Frustrating spins 3/2 and 2 on a triangle with a dangling site on each vertex

Sites 1, 3, 5, 6 have spin s = 3/2; sites 2, 4 have spin s = 2. H = Σ J Sᵢ·Sⱼ over 6 bonds:
J = 2 on 1–3
J = 1 on 1–4, 2–3, 2–5, 3–6
J = x on 1–2
As x rises from 0, bound the first point x* at which the ground state's total spin changes.

Bounds are rounded outwards (lower ones down, upper ones up), and the intercepts and slopes of the states' lines are rounded up. Percentages come from the printed bounds.

Write H = A + xB. For x ≤ 0, Lieb–Mattis applies to the sublattices {1,2,6} and {3,4,5}, of spins 2×3/2 + 2 = 5 and 2×3/2 + 2 = 5, so S = 0. Let E be the lowest energy with S = 0, and F that of the other 10 sectors. Certified diagonalization (<0.1 s) gives, at x = 0:
S | multiplets | energy ≥ | slope ⟨B⟩ ≤
0 | 40 | −19.674 | 2.507
1 | 109 | −19.387 | 2.490
2 | 151 | −18.764 | 2.479
3 | 160 | −17.704 | 2.508
The 7 sectors left out have energy ≥ −16.095.

Split B into solvable pieces:
  S₁·S₂ ≥ −(3/2)×(2 + 1) = −4.5
So B ≥ −4.5. By Weyl, F ≥ −19.387 − 4.5x while E's state at x = 0 gives E ≤ −19.673 + 2.507x, so x* ≥ 0.286/7.007 ≥ 0.0408.

E and F are concave, so they lie above their chords and below their states' lines ⟨A⟩ + x⟨B⟩. The spin holds while one of E's lines is under F's chords, and has changed once one of F's lines is under E's chords. A coarse scan first finds the spin changed at x = 1, so start there.
x = 1: E ≥ −17.971 with line −18.126 + 0.156x, and F ≥ −18.029 (S = 1) with line −16.896 − 1.131x.
  −19.673 + 2.507x minus F's chord is −0.286 at 0 and 0.863 at 1, so x* ≥ 1×0.286/1.149 ≥ 0.24.
  −16.896 − 1.131x minus E's chord is 2.778 at 0 and −0.056 at 1, so x* ≤ 1×2.778/2.834 ≤ 0.99.
x = 0.5: E ≥ −18.543 with line −19.493 + 1.902x, and F ≥ −18.287 (S = 1) with line −19.157 + 1.742x.
  [0, 0.5] is safe: at worst, where two of E's lines meet at 0.18/0.605, −18.927 < −18.733.
  −19.493 + 1.902x minus F's chord is −0.255 at 0.5 and 0.438 at 1, so x* ≥ 0.5 + 0.5×0.255/0.693 ≥ 0.68.
  −16.896 − 1.131x minus E's chord is 1.0815 at 0.5 and −0.056 at 1, so x* ≤ 0.5 + 0.5×1.0815/1.1375 ≤ 0.98.
x = 0.8: E ≥ −18.091 with line −18.905 + 1.02x, and F ≥ −17.946 (S = 1) with line −18.203 + 0.323x.
  [0.5, 0.8] is safe: at worst, where two of E's lines meet at 0.588/0.882, −18.225 < −18.098.
  −18.905 + 1.02x minus F's chord is −0.143 at 0.8 and 0.144 at 1, so x* ≥ 0.8 + 0.2×0.143/0.287 ≥ 0.899.
  −16.896 − 1.131x minus E's chord is 0.2902 at 0.8 and −0.056 at 1, so x* ≤ 0.8 + 0.2×0.2902/0.3462 ≤ 0.968.
x = 0.95: E ≥ −17.985 with line −18.347 + 0.383x, and F ≥ −17.98 (S = 1) with line −17.232 − 0.786x.
  [0.8, 0.95] is safe: at worst, at 0.95, −17.983 < −17.980.
  −18.347 + 0.383x minus F's chord is −0.00315 at 0.95 and 0.065 at 1, so x* ≥ 0.95 + 0.05×0.00315/0.06815 ≥ 0.9523.
  −17.232 − 0.786x minus E's chord is 0.0063 at 0.95 and −0.047 at 1, so x* ≤ 0.95 + 0.05×0.0063/0.0533 ≤ 0.9560.
x = 0.958: E ≥ −17.9811 with line −18.3132 + 0.3467x, and F ≥ −17.9865 (S = 1) with line −17.1776 − 0.8442x.
  −18.3132 + 0.3467x minus F's chord is −0.003835 at 0.95 and 0.0054386 at 0.958, so x* ≥ 0.95 + 0.008×0.003835/0.0092736 ≥ 0.9533.
  −17.1776 − 0.8442x minus E's chord is 0.00541 at 0.95 and −0.0052436 at 0.958, so x* ≤ 0.95 + 0.008×0.00541/0.0106536 ≤ 0.9541.

So 0.9533 ≤ x* ≤ 0.9541. The width is 0.084% of the lower end, and Weyl's bound reached 4.3% of that end. Classical spins start to cant near 0.600. Further diagonalization finds a ground state with S = 1 at x = 0.956, 1, 1.5, 2, 3, 5 and 10.